The anatomy of a DQG certificate for triplet AlC⁺ at 2.3 Å, (6e, 8o)

The bond is stretched from 1.93 to 2.3 Å. H is the Coulomb Hamiltonian of 6 electrons in the 8 natural orbitals of a ³A₂ CASSCF/cc-pVDZ solution, with 6 inner orbitals (4 a₁, 1 b₁, 1 b₂) kept full. This finite model is defined by its integrals in double precision, and its lower bounds say nothing about the continuum.

Orbitals (C2v labels; main atomic weights):
1 (a₁): σ; C 2s 65%, Al 3s 24%
2 (a₁): σ*; Al 3s 63%, C 2s 25%
3 (b₁), 4 (b₂): C 2pπ
5 (a₁): σ; C 2p 52%, Al 3p 33%
6 (b₁), 7 (b₂): Al 3pπ
8 (a₁): σ*; Al 3p 47%, C 2p 34%

The determinant Φ with occupations |22110000⟩ and unpaired spins up lies at −279.3274 hartree. E is H's lowest triplet eigenvalue, in millihartree (mEh) from there, and −E will be called the correlation energy. Which spin and symmetry blocks of the D, Q and G conditions carry the lower bound, and which squares hold its slack?

Energy bounds are rounded outwards (lower ones down, upper ones up). The gaps and percentages that follow come from the printed numbers, except the channels' shares in Φ and Ψ, which are rounded to add up to 100%.

⟨H⟩ is linear in the one- and two-electron density matrices (the moments), so its minimum under conditions that every state obeys is a lower bound, here certified in interval arithmetic. The minimizing moments are called the optimum. With annihilators a, occupations n = a†a and their total N, ⟨B†B⟩ ≥ 0 for any linear combination B of monomials aa (D), a†a† (Q) or a†a (G). For aaa (T1) or a†aa (T2), the three-electron terms cancel in ⟨B†B + BB†⟩ ≥ 0. T2′ is ⟨B†B + CC†⟩ ≥ 0, where C is of type a†aa and B adds single annihilators to it. The moments are averaged over the triplet (Φ's and Ψ's below, too), and obey the sum rules ⟨S²⟩ = 2 and ⟨X(N − 6)⟩ = 0 for X = 1 or a†a. So the 6 electrons form 5 singlet and 10 triplet pairs, and the 10 holes 14 and 31. The singlet operators are P(p,q) = (a_p↑a_q↓ + a_q↑a_p↓)/√2, P(p,p) = a_p↑a_p↓ and C(p,q) = (a†_p↑a_q↑ + a†_p↓a_q↓)/√2, and the triplets are represented by R(p,q) = a_p↑a_q↑ and M(p,q) = a†_p↑a_q↓. Each condition thus splits into a singlet and a triplet channel, which are matrices with a row for each operator.

Full CI (384 ³A₂ functions) gives a state Ψ with the leading weights |22110000⟩ 0.862, |20112000⟩ 0.039, |21111000⟩ 0.025, |21011100⟩ 0.0094, |21101010⟩ 0.0094, |11111001⟩ 0.0089 and occupations 1.957, 1.819, 0.988, 0.988, 0.149, 0.036, 0.036, 0.026. Another triplet lies only about 16 mEh higher, so an optimum may resemble a mixture of states more than Ψ. Ψ proves E ≤ −82.91 and is numerically exact, so a lower bound's gap to that is its own slack. DQG gives E ≥ −131.8 in 0.1 s, a gap of 48.89 mEh, or 59% of the correlation energy.

The multipliers found write H − L = Σ w B†B, with L the bound and w ≥ 0 in mEh, up to the sum rules and the spin average. So in Φ the squares add up to −L = 131.8 mEh. These are the largest, with the leading terms of each normalized B (all such details are uncertified).
block | terms of B that annihilate Φ | its other terms | w | ⟨B†B⟩ in Φ | product
G singlet A₁ | 0.41 C(5,8) − 0.39 C(1,2) − 0.38 C(2,5) + … | −0.21 C(2,2) + 0.17 C(3,3) + 0.17 C(4,4) − 0.14 C(5,2) + 0.12 C(6,3) + … | 1034 | 0.037 | 38.3
Q singlet A₁ | 0.71 P†(1,1) − 0.47 P†(1,2) + 0.28 P†(2,2) + … | 0.16 P†(5,5) + 0.10 P†(5,8) + 0.08 P†(8,8) + 0.08 P†(3,6) − 0.08 P†(4,7) + … | 309 | 0.050 | 15.5
D singlet A₁ | 0.45 P(1,8) + 0.39 P(2,8) + 0.37 P(6,6) + … | 0.14 P(2,2) + 0.12 P(1,2) + 0.07 P(1,1) | 225 | 0.039 | 8.78
G singlet A₁ | 0.56 C(1,5) − 0.55 C(2,8) + 0.46 C(1,8) + … | 0.16 C(2,2) − 0.16 C(1,1) + 0.13 C(5,1) − 0.10 C(8,2) + 0.05 C(8,1) + … | 241 | 0.031 | 7.47
That is 53% of the sum.

In Ψ they add up to the gap, and the bound would be exact if every B annihilated Ψ. These are the largest there.
block | terms of B that annihilate Φ | its other terms | w | ⟨B†B⟩ in Ψ | product
G singlet A₁ | 0.41 C(5,8) − 0.39 C(1,2) − 0.38 C(2,5) + … | −0.21 C(2,2) + 0.17 C(3,3) + 0.17 C(4,4) − 0.14 C(5,2) + 0.12 C(6,3) + … | 1034 | 0.0069 | 7.13
G singlet B₁ | 0.70 C(1,3) − 0.48 C(2,6) − 0.33 C(2,3) + … | 0.15 C(3,1) − 0.09 C(6,2) + 0.09 C(5,3) − 0.08 C(8,3) − 0.07 C(3,2) | 247 | 0.015 | 3.71
G singlet B₂ | 0.70 C(1,4) + 0.48 C(2,7) − 0.33 C(2,4) + … | 0.15 C(4,1) + 0.09 C(7,2) + 0.09 C(5,4) − 0.08 C(8,4) − 0.07 C(4,2) | 247 | 0.015 | 3.71
Q singlet A₁ | 0.71 P†(1,1) − 0.47 P†(1,2) + 0.28 P†(2,2) + … | 0.16 P†(5,5) + 0.10 P†(5,8) + 0.08 P†(8,8) + 0.08 P†(3,6) − 0.08 P†(4,7) + … | 309 | 0.0097 | 3.00
That is 36% of the sum.

Each channel's share of those two sums, over all its squares before rounding, and the bound without it:
channel | rows | in Φ | in Ψ | E ≥ without it | factor on the gap
D singlet | 36 | 16% | 15% | −167.6 | ×1.73
D triplet | 28 | 1% | 8% | −135.0 | ×1.07
Q singlet | 36 | 17% | 12% | −149.2 | ×1.36
Q triplet | 28 | < 1% | < 1% | −131.8 | ×1.00
G singlet | 64 | 55% | 45% | −741 | ×13.5
G triplet | 64 | 11% | 20% | −157.6 | ×1.53

Without the G singlet, the optimum violates G, for example on orbitals 1 [σ], 2 [σ*], 3 [C 2pπ] and 6 [Al 3pπ]. Take B₁ = a†₆↑a₃↑ and B₂ = a†₁↑a₂↑.
rounded mean of | Ψ | optimum
B₁†B₁ = n₃↑(1−n₆↑) = n₃↑ − n₃↑n₆↑ | 0.488 | 0.227
B₂†B₂ = (1−n₁↑)n₂↑ = n₂↑ − n₁↑n₂↑ | 0.018 | −0.024
B₁†B₂ = a†₃↑a₆↑a†₁↑a₂↑ = a†₁↑a†₃↑a₆↑a₂↑ | 0.003 | 0.163
The last column's −0.024 for B₂ is already impossible, and the cross term makes it worse. For B = B₁ − 2B₂, ⟨B†B⟩ = 0.227 − 4×0.024 − 4×0.163 = −0.521, against 0.548 in Ψ.

Without the D singlet, the optimum violates D, for example on orbital 4 [C 2pπ]. For B = a₄↓a₄↑, B†B = n₄↑n₄↓ has the mean 0.003 in Ψ, but −0.051 in that optimum.

Without the G triplet, the optimum violates G, for example on orbital 1 [σ]. For B = a†₁↑a₁↓, B†B = (1−n₁↑)n₁↓ = n₁↓ − n₁↑n₁↓ has the mean 0.014 in Ψ, but −0.054 in that optimum.

Without the Q singlet, the optimum violates Q, for example on orbitals 1 [σ] and 3, 4 [C 2pπ]. Take B₁ = a†₃↑a†₃↓, B₂ = a†₄↑a†₄↓ and B₃ = a†₁↑a†₁↓.
rounded mean of | Ψ | optimum
B₁†B₁ = (1−n₃↑)(1−n₃↓) = 1 − n₃↑ − n₃↓ + n₃↑n₃↓ | 0.015 | 0.177
B₂†B₂ = (1−n₄↑)(1−n₄↓) = 1 − n₄↑ − n₄↓ + n₄↑n₄↓ | 0.015 | 0.177
B₃†B₃ = (1−n₁↑)(1−n₁↓) = 1 − n₁↑ − n₁↓ + n₁↑n₁↓ | 0.008 | 0.045
B₁†B₂ = a₃↓a₃↑a†₄↑a†₄↓ = a†₄↑a†₄↓a₃↓a₃↑ | 0.000 | 0.020
B₁†B₃ = a₃↓a₃↑a†₁↑a†₁↓ = a†₁↑a†₁↓a₃↓a₃↑ | −0.001 | −0.100
B₂†B₃ = a₄↓a₄↑a†₁↑a†₁↓ = a†₁↑a†₁↓a₄↓a₄↑ | −0.001 | −0.100
For B = B₁ + B₂ + 2B₃, the last column gives ⟨B†B⟩ = 0.177 + 0.177 + 4×0.045 + 2×0.020 − 4×0.100 − 4×0.100 = −0.226, against 0.054 in Ψ.

Without the D triplet, the optimum violates D, for example on orbitals 4 [C 2pπ] and 7 [Al 3pπ]. For B = a₇↑a₄↑, B†B = n₄↑n₇↑ has the mean 0.006 in Ψ, but −0.009 in that optimum.

Dropping a single symmetry block of G gives these lower bounds, and factors on the gap.
symmetry | rows | singlet | triplet
A₁ | 24 | −696 (×12.5) | −156.1 (×1.50)
A₂ | 8 | −132.6 (×1.02) | −131.8 (×1.00)
B₁ | 16 | −153.5 (×1.44) | −133.2 (×1.03)
B₂ | 16 | −153.5 (×1.44) | −133.2 (×1.03)

Adding three-index channels to DQG, one at a time:
added | rows | E ≥ | gap closed | seconds
T1 doublet | 168 | −117.7 | 29% | 0.2
T1 quartet | 56 | −131.5 | 0.6% | 0.1
T2′ doublet | 520 | −89.32 | 87% | 1.2
T2′ quartet | 224 | −117.0 | 30% | 0.3
all four | 968 | −89.10 | 87% | 1.5